Ising model on the star lattice, with J₁, J₂, J₃, J₅, J₆ and J₇

The infinite star lattice has sites (0,−5), (−5,0), (5,0), (3,1), (1,3), (0,5), repeated with periods (4,4) and (−4,8), with metric R² = x² + xy + y². Each site has a spin σ = ±1, and H = Σ J σᵢσⱼ, counting each pair once, with couplings labelled by symmetry class.

class | R² | example | pairs per site
1 | 3 | (5,0) to (3,1) | 1
2 | 4 | (3,1) to (1,3) | 1/2
3 | 13 | (5,0) to (1,3) | 2
5 | 27 | (7,0) to (1,3) | 1
6 | 28 | (5,0) to (−1,4) | 1
7 | 39 | (−4,1) to (1,3) | 2

Bound the ground-state energy per site, E₀, for (J₁, J₂, J₃, J₅, J₆, J₇) = (4, 3, −1, 1, 1, −1), (4, 2, −2, −4, 4, −1), (4, −2, −1, −1, 1, 1), (4, −1, −1, −1, 1, −1) and (8, 3, −5, 3, −2, 1).

With spatial averages C = ⟨σᵢσⱼ⟩, the energy per site is E = J₁C₁ + (1/2)J₂C₂ + 2J₃C₃ + J₅C₅ + J₆C₆ + 2J₇C₇. An inequality that holds in every state of a small cluster can be averaged over all the cluster's symmetry images. That makes it a linear constraint on these moments in any configuration, periodic or not. Below, a, b, c, … are the values on a cluster's sites, in order, and brackets give the classes of their pairs. Each step adds a constraint that the last optimum violates, and minimizes E again. The steps were picked from a wider search, with the final certificate known.

For (4, 3, −1, 1, 1, −1), E = 4C₁ + (3/2)C₂ − 2C₃ + C₅ + C₆ − 2C₇. Term by term, E ≥ −23/2 at the moments (C₁, C₂, C₃, C₅, C₆, C₇) = (−1, −1, 1, −1, −1, 1).
On the equilateral triangle a (4,−1), b (5,0), c (3,1) [all pairs in class 1], ⟨(a+b+c)²⟩ = 3 + 6C₁ ≥ 1, as the sum is odd, so L₁ = 1 + 3C₁ ≥ 0. It was −2 at the last optimum; now linear programming gives E ≥ −53/6 at (−1/3, −1, 1, −1, −1, 1).
On the triangle a (3,−4), b (5,0), c (1,3) [bc in class 3; ab in 6; ac in 7], (a+b−c)² ≥ 1 gives L₂ = 1 − C₃ + C₆ − C₇ ≥ 0. It was −2; now E ≥ −41/6 at (−1/3, −1, 1, −1, 1, 1).
On (7,0), (1,3), (0,5) [bc in 1; ab in 5; ac in 7], (a+b−c)² ≥ 1 gives L₃ = 1 − C₁ + C₅ − C₇ ≥ 0. It was −2/3; now E ≥ −37/6 at (−1/3, −1, 1, −1, 1/3, 1/3).
On (5,0), (3,1), (1,3) [ab in 1; bc in 2; ac in 3], (b+c−a)² ≥ 1 gives L₄ = 1 − C₁ + C₂ − C₃ ≥ 0. It was −2/3; now E ≥ −11/2 at (−1/3, −1, 1/3, −1, −1/3, 1/3).
The certificate is E + 11/2 = 2L₁ + L₂ + L₃ + L₄ + (1/2)(1 + C₂), in which no term is negative. From above, a search of periodic cells suggests σ = −1 only at (3,−4), (−1,−3), (4,−1), (7,0), (−4,1), (1,3), (−3,4), (0,5), (5,7), with periods (12,0), (0,12) (18-site cell). Per cell 12 of 18, 9 of 9, 12 of 36, 12 of 18, 6 of 18 and 0 of 36 pairs are antiparallel, and the moments are (−1/3, −1, 1/3, −1/3, 1/3, 1), so E₀ = −11/2.
Relative to the ordering energy (a uniformly random configuration’s energy minus this one’s), 11/2, the gap went 109%, 61%, 24%, 12%, 0, and dropping one constraint reopens it to 73% (L₁), 30% (L₂), 12% (L₃) or 12% (L₄). The simpler choice of σ = −1 only where x − y ≡ 1, 2 mod 6 (6-site cell) has moments (−1/3, −1, 1/3, −1/3, −1, −1/3), so the certificate's nonzero term is L₃ = 4/3, and it lies 4/3 above the lower bound.

For (4, 2, −2, −4, 4, −1), E = 4C₁ + C₂ − 4C₃ − 4C₅ + 4C₆ − 2C₇. With L₁ to L₄, E ≥ −35/3 at (−1/3, −1/3, 1, 1, −1, −1).
On (7,0), (3,1), (1,3) [bc in 2; ab in 3; ac in 5], (b+c−a)² ≥ 1 gives L₅ = 1 + C₂ − C₃ − C₅ ≥ 0. It was −4/3; now E ≥ −31/3 at (−1/3, 1, 1, 1, −1, −1).
On (4,−1), (5,0), (1,3) [ab in 1; ac, bc in 3], (a+b−c)² ≥ 1 gives L₆ = 1 + C₁ − 2C₃ ≥ 0. It was −4/3; now E ≥ −29/3 at (−1/3, 1/3, 1/3, 1, −1, −1/3).
On a (−3,4), b (3,1), c (1,−4), d (−5,0) [ab in 5; cd, da in 6; bc in 7], one of a = b, b ≠ c, c ≠ d, d ≠ a must fail. Their failure rates obey (1 − C₅)/2 + (1 + C₇)/2 + 2(1 + C₆)/2 ≥ 1, or L₇ = 2 − C₅ + 2C₆ + C₇ ≥ 0. It was −4/3; now E ≥ −79/9 at (−1/3, 1/3, 1/3, 1, −5/9, 1/9).
On the sites of L₃, (b+c−a)² ≥ 1 gives L₈ = 1 + C₁ − C₅ − C₇ ≥ 0. It was −4/9; now E ≥ −8 at (−1/3, 0, 1/3, 2/3, −2/3, 0).
The certificate is E + 8 = (1/2)L₁ + (3/2)L₂ + L₅ + (3/4)L₆ + (5/4)L₇ + (7/4)L₈. Take σ = −1 only at (7,−7), (0,−5), (1,−4), (13,−4), (4,−3), (11,−3), (−8,−1), (−3,−1), (5,0), (7,0), (3,1), (8,1), (1,3), (8,3), (−3,4), (11,4), (0,5), (7,5), (0,7), (5,7), (1,8), (3,8), (−8,9), (−3,11), with periods (20,−16), (4,16) (48-site cell). Per cell 32 of 48, 12 of 24, 32 of 96, 8 of 48, 40 of 48 and 48 of 96 pairs are antiparallel, which matches the optimum, so E₀ = −8.
Relative to the ordering energy, 8, the gap went 46%, 29%, 21%, 9.7%, 0, and dropping one constraint reopens it to 13% (L₁), 13% (L₂), 13% (L₅), 13% (L₆), 21% (L₇) or 9.7% (L₈). For general couplings the multipliers are (4J₁ + 3J₂ + 4J₃ + 4J₅ + 2J₆)/12 on L₁, (J₂ + 2J₅ + 2J₆ − 4J₇)/4 on L₂, J₂/2 on L₅, (4J₇ − 3J₂ − 8J₃ − 2J₅ − 2J₆)/8 on L₆, (2J₆ + 4J₇ − J₂ − 2J₅)/8 on L₇ and (−3J₂ − 6J₅ − 2J₆ − 4J₇)/8 on L₈. Varying J₃ alone, the proof holds for −7/2 ≤ J₃ ≤ −5/4.

For (4, −2, −1, −1, 1, 1), E = 4C₁ − C₂ − 2C₃ − C₅ + C₆ + 2C₇. With L₁ to L₈, E ≥ −6 at (−1/3, 1, 1/3, 1, 0, −1).
On (7,0), (3,1), (0,5) [ab, bc in 3; ac in 7], (a−b+c)² ≥ 1 gives L₉ = 1 − 2C₃ + C₇ ≥ 0. It was −2/3; now E ≥ −16/3 at (−1/3, 1, 0, 1, 0, −1).
On (3,−4), (−4,1), (1,3) [all pairs in class 7], (a+b+c)² ≥ 1 gives L₁₀ = 1 + 3C₇ ≥ 0. It was −2; now E ≥ −5 at (−1/3, 1, 1/3, 1, −1/3, −1/3).
On the sites of L₄, (a+b−c)² ≥ 1 gives L₁₁ = 1 + C₁ − C₂ − C₃ ≥ 0. It was −2/3; now E ≥ −13/3 at (−1/3, 1/3, 1/3, 1, −1/3, −1/3).
The certificate is E + 13/3 = L₁ + (1/2)L₇ + (1/2)L₉ + (1/3)L₁₀ + L₁₁ + (1/2)(1 − C₅). Take σ = −1 only where y ≡ 0, 1, 3, 4, 7, 13 mod 16 (24-site cell). Per cell 16 of 24, 4 of 12, 16 of 48, 0 of 24, 16 of 24 and 32 of 48 pairs are antiparallel, which matches the optimum, so E₀ = −13/3.
Relative to the ordering energy, 13/3, the gap went 38%, 23%, 15%, 0, and dropping one constraint reopens it to 31% (L₁), 15% (L₇), 15% (L₁₀) or 15% (L₁₁). Dropping just L₉ costs nothing. As C₆ = −1/3 + (1/2)L₇ − (1/6)L₁₀ − (1/2)(1 − C₅), any configuration within ε of E₀ has −1/3 − ε ≤ C₆ ≤ −1/3 + ε.

For (4, −1, −1, −1, 1, −1), E = 4C₁ − (1/2)C₂ − 2C₃ − C₅ + C₆ − 2C₇. With L₁ to L₁₁, E ≥ −7/2 at (−1/3, 1/3, 1/3, 2/3, −2/3, 0).
On a (4,−1), b (5,0), c (7,0), d (3,1), e (1,3) [ab, ad, bd in 1; bc, de in 2; ac, ae, be, cd in 3; ce in 5], ⟨(a+b−c+d−e)²⟩ = 5 + 6C₁ − 4C₂ − 8C₃ + 2C₅ ≥ 1, so L₁₂ = 2 + 3C₁ − 2C₂ − 4C₃ + C₅ ≥ 0. It was −1/3; now E ≥ −41/12 at (−1/3, 1/6, 1/3, 2/3, −2/3, 0).
The certificate is E + 41/12 = (2/3)L₁ + (7/8)L₂ + (1/16)L₆ + (1/16)L₇ + (19/16)L₈ + (1/4)L₁₂. Take σ = +1 only at (7,−7), (0,−5), (4,−3), (11,−3), (−8,−1), (−3,−1), (5,0), (7,0), (3,1), (8,1), (1,3), (8,3), (−3,4), (11,4), (0,5), (7,5), (0,7), (5,7), (1,8), (3,8), (−8,9), (−3,11), with periods (20,−16), (4,16) (48-site cell). Per cell 32 of 48, 10 of 24, 32 of 96, 8 of 48, 40 of 48 and 48 of 96 pairs are antiparallel, which matches the optimum, so E₀ = −41/12.
Relative to the ordering energy, 41/12, the gap went 2.4%, 0, and dropping one constraint reopens it to 39% (L₁), 32% (L₂), 0.19% (L₆), 2.4% (L₇), 41% (L₈) or 2.4% (L₁₂). For general couplings the multipliers are (2J₁ + J₂ + 2J₃ + 2J₅ + J₆)/6 on L₁, (J₂ + 4J₅ + 4J₆ − 8J₇)/8 on L₂, (7J₂ − 16J₃ − 4J₅ − 4J₆ + 8J₇)/16 on L₆, (4J₆ + 8J₇ − J₂ − 4J₅)/16 on L₇, (−3J₂ − 12J₅ − 4J₆ − 8J₇)/16 on L₈ and −J₂/4 on L₁₂. Varying J₆ alone, the proof holds for 3/4 ≤ J₆ ≤ 5/4. Below 3/4 the structure is beaten by σ = +1 only where 3x − y ≡ 0, 1, 11 mod 12 (18-site cell), with moments (−1/3, −1/3, 1/3, −1/3, 1/3, 1).

For (8, 3, −5, 3, −2, 1), E = 8C₁ + (3/2)C₂ − 10C₃ + 3C₅ − 2C₆ + 2C₇. With L₁ to L₁₂, E ≥ −79/6 at (−1/3, −1, 1/3, −1, 1, −1/3).
On (4,−3), (7,0), (1,3) [all pairs in class 5], (a+b+c)² ≥ 1 gives L₁₃ = 1 + 3C₅ ≥ 0. It was −2; now E ≥ −67/6 at (−1/3, −1, 1/3, −1/3, 1, −1/3).
On (5,0), (3,1), (−1,4) [ab in 1; bc in 3; ac in 6], (a+b−c)² ≥ 1 gives L₁₄ = 1 + C₁ − C₃ − C₆ ≥ 0. It was −2/3; now E ≥ −59/6 at (−1/3, −1, 1/3, −1/3, 1/3, −1/3).
On (3,1), (−4,3), (1,3) [ac in 2; bc in a further class 4, with R² = 25; ab in 7], (a+b+c)² ≥ 1 gives 1 + C₂ + C₇ + C₄ ≥ 0. On a (4,−1), b (5,0), c (3,1), d (−1,4), e (0,5) [ab, ac, bc, de in 1; cd, ce in 3; ad, be in 4; ae, bd in 6], ⟨(a+b+c−d−e)²⟩ = 5 + 8C₁ − 4C₃ − 4C₆ − 4C₄ ≥ 1, so 1 + 2C₁ − C₃ − C₆ − C₄ ≥ 0. Adding these two cancels C₄ and leaves L₁₅ = 2 + 2C₁ + C₂ − C₃ − C₆ + C₇ ≥ 0. It was −2/3; now E ≥ −53/6 at (−1/3, −1/3, 1/3, −1/3, 1/3, −1/3).
On a (0,−5), b (1,−4), c (3,−4), d (−1,−3), e (4,−3), f (−3,−1), g (4,−1), k (−5,0), l (5,0), m (−4,1), o (3,1), p (−4,3), r (1,3), s (−3,4), t (−1,4), u (0,5), add these lines, whose means follow the arrows:
  4(ab + ad + fk + gl + km + lo + ru + tu) + 2(bd + ce + fm + go + ps + rt) → 44C₁
  −4(df + or) → −8C₂
  −2(be + cg + ms + pt) − 4(bf + cd + dm + eo + fp + gr + ot + rs) − 5(ac + el + kp + su) − 6(af + dk + lr + ou) → −84C₃
  5(cf + dp + er + os) − 2(bg + mt) → 16C₅
  −2(am + bk + gu + lt) − 3(ae + cl + ks + pu) → −20C₆
  2(bp + cm + cr + ds + ef + et + gs + op) + bo + dg + ft + mr → 20C₇
  co + de + fs + pr − 2(ak + lu) → 0, in class 4
  2(ap + ck + eu + ls) − 2(ag + bl + kt + mu) → 0, in a further class 8, with R² = 48
  br + dt + fg + mo − 2(cp + es) → 0, in a further class 9, with R² = 49
Over 2¹⁶ states the least sum is −48, so L₁₆ = 12 + 11C₁ − 2C₂ − 21C₃ + 4C₅ − 5C₆ + 5C₇ ≥ 0. It was −8/3; now E ≥ −121/14 at (−1/3, −5/7, 1/3, −1/3, 1/3, 1/21).
The certificate is E + 121/14 = (1/6)L₁ + (24/7)L₆ + (19/21)L₁₃ + (23/14)L₁₅ + (1/14)L₁₆. Take σ = −1 only at (4,−13), (9,−13), (7,−12), (3,−11), (−4,−9), (8,−9), (−1,−8), (9,−8), (−5,−7), (0,−7), (12,−7), (5,−5), (−9,−4), (1,−4), (13,−4), (−1,−3), (4,−3), (16,−3), (−8,−1), (9,−1), (−5,0), (5,0), (−4,1), (3,1), (15,1), (1,3), (8,3), (−13,4), (−3,4), (11,4), (−5,5), (0,5), (−12,7), (5,7), (12,7), (−11,8), (−9,8), (−8,9), (−1,9), (4,11), (9,11), (−7,12), (7,12), (−4,13), (3,13), (1,15), (−1,16), (−5,17), with periods (24,−24), (4,28) (96-site cell). Per cell 64 of 96, 42 of 48, 64 of 192, 64 of 96, 44 of 96 and 112 of 192 pairs are antiparallel, and the moments are (−1/3, −3/4, 1/3, −1/3, 1/12, −1/6), so −121/14 ≤ E₀ ≤ −69/8. The gap, (1/14)·(1/4) = 1/56, comes from L₁₆ = 1/4. The search did not close it.
Relative to the ordering energy, 69/8, the gap went 53%, 29%, 14%, 2.4%, 0.21%, and dropping one constraint widens it to 1.7% (L₁), 7.1% (L₆), 19% (L₁₃), 7.8% (L₁₅) or 2.4% (L₁₆). The simpler choice of σ = −1 only at (0,−7), (5,−5), (12,−5), (−9,−4), (1,−4), (−8,−3), (11,−3), (−3,−1), (4,−1), (−7,0), (−5,0), (−9,1), (8,1), (−4,3), (1,3), (−3,4), (11,4), (0,5), (7,5), (−7,7), (12,7), (−9,8), (1,8), (−1,9), with periods (20,−16), (4,16) (48-site cell) has moments (−1/3, −5/6, 1/3, −1/3, 1/6, 0), so the certificate's nonzero term is L₁₆ = 5/6, and it lies (1/14)·(5/6) = 5/84 above the lower bound.

The searches whose results were kept took 0.6 s.